Handy–Bessis bounds for a superconducting island with Josephson energy −15 cos φ + 0.8 cos 3φ

A superconducting island has H = 4n² + V in units of its charging energy e²/2C, with V = −15 cos φ + 0.8 cos 3φ. The phase φ has period 2π, and n = −i d/dφ counts Cooper pairs, with no cut-off. V has a local minimum of −14.2 at φ = 0; a local maximum of 14.2 at φ = π. Bound the lowest level, E₀.

Bounds, including derived ones, are rounded outwards (lower ones down, upper ones up). Widths come from the printed numbers.

The lowest state has no node, so cₜ = ∫ψ cos tφ dφ are the moments of a positive measure. For a test function h, (H − E)h = R with
  R = −4h″ + (−15 cos φ + 0.8 cos 3φ − E)h.
At E = E₀, ∫Rψ dφ = 0. Taking h = cos tφ gives
  0.4cₜ₊₃ − 7.5cₜ₊₁ + [4t² − E]cₜ − 7.5cₜ₋₁ + 0.4cₜ₋₃ = 0
With c₀ = 1, in terms of E, c₁ and c₂,
  c₃ = 1.25E + 18.75c₁
  c₄ = 18.75 − 10c₁ + 2.5Ec₁ + 17.75c₂
  c₅ = (375E + 5909c₁ − 640c₂ + 40Ec₂)/16
  c₆ = (5609 − 1800E + 50E² − 30000c₁ + 1500Ec₁ + 5625c₂)/16
  c₇ = (−192000 + 32625E + 568011c₁ − 27200Ec₁ + 400E²c₁ − 229760c₂ + 5840Ec₂)/64

Their Toeplitz matrix must be positive. Where that fails, some h has R > 0, which the integral above forbids at E₀. At E = −12.6,
  h = 1.3 + cos φ
  h″ = −cos φ
  R = 8.88 − 2.9 cos φ − 7.1 cos 2φ + 1.04 cos 3φ + 0.4 cos 4φ
R is positive, with minimum 0.32 at φ = 0. As h > 0 too, the local energy E + R/h exceeds E, and E₀ > −12.6 (Barta).
At E = −9.86,
  h = 54.6 + 60 cos φ + 20 cos 2φ + cos 3φ
  h″ = −60 cos φ − 80 cos 2φ − 9 cos 3φ
  R = 88.756 − 129.4 cos φ + 83.7 cos 2φ − 60.46 cos 3φ + 16.5 cos 4φ + 8 cos 5φ + 0.4 cos 6φ
R is positive, with minimum 1.8 at φ ≈ ±0.424. Also h > 0, so E₀ > −9.86.
At E = −9.45,
  h = −25 − 35 cos φ − 10 cos 2φ − cos 3φ
  h″ = 35 cos φ + 40 cos 2φ + 9 cos 3φ
  R = 25.85 − 24.75 cos φ + 1.5 cos 2φ + 9.55 cos 3φ − 6.5 cos 4φ − 4 cos 5φ − 0.4 cos 6φ
R is positive, with minimum 1.3 at φ = 0. Here h changes sign at φ ≈ ±2.53. Kept only where h < 0, so that hR < 0, the test function is a trial state of energy below E, so E₀ < −9.45.
The table has the best bounds found as more moments are used, each with an exactly checked h. Diagonalization guides the search for E. The interval's width is relative to the first excitation energy, E₁ − E₀ ≈ 9.41.

moments up to | largest parity block | E₀ | width | seconds
harmonic 4 | 3 | [−12.4, 0.1] | 1.3 | 0.04
harmonic 6 | 4 | [−9.80, −9.51] | 0.031 | 0.04
harmonic 8 | 5 | [−9.667, −9.652] | 0.0016 | 0.06
harmonic 10 | 6 | [−9.66005, −9.65964] | 4.4×10⁻⁵ | 0.07
harmonic 12 | 7 | [−9.65984432, −9.65984371] | 6.5×10⁻⁸ | 0.09

Let E* be the lowest level for V = −15 cos φ + 0.4 cos 3φ. With test functions h,
  R = −4h″ + (−15 cos φ + 0.4 cos 3φ − E)h
  0.2cₜ₊₃ − 7.5cₜ₊₁ + [4t² − E]cₜ − 7.5cₜ₋₁ + 0.2cₜ₋₃ = 0
  c₃ = 2.5E + 37.5c₁
  c₄ = 37.5 − 20c₁ + 5Ec₁ + 36.5c₂
  c₅ = 93.75E + 1442.75c₁ − 80c₂ + 5Ec₂
At E = −9.76,
  h = 17.8 + 22.5 cos φ + 6.7 cos 2φ + cos 3φ
  h″ = −22.5 cos φ − 26.8 cos 2φ − 9 cos 3φ
  R = 5.178 − 6.31 cos φ + 0.842 cos 2φ + 2.63 cos 3φ − 3 cos 4φ + 1.34 cos 5φ + 0.2 cos 6φ
R is positive, with minimum 0.25 at φ ≈ ±0.470. Also h > 0, so E* > −9.76.
At E = −9.69,
  h = −16.7 − 22.3 cos φ − 6.4 cos 2φ − cos 3φ
  h″ = 22.3 cos φ + 25.6 cos 2φ + 9 cos 3φ
  R = 5.227 − 8.067 cos φ + 5.874 cos 2φ − 4.37 cos 3φ + 3.04 cos 4φ − 1.28 cos 5φ − 0.2 cos 6φ
R is positive, with minimum 0.20 at φ ≈ ±0.969. Here h changes sign at φ ≈ ±2.88, so E* < −9.69.
Moments up to harmonic 12 put E* in [−9.72101490, −9.72101416], and E* − E₀ in [−0.06117119, −0.06116984].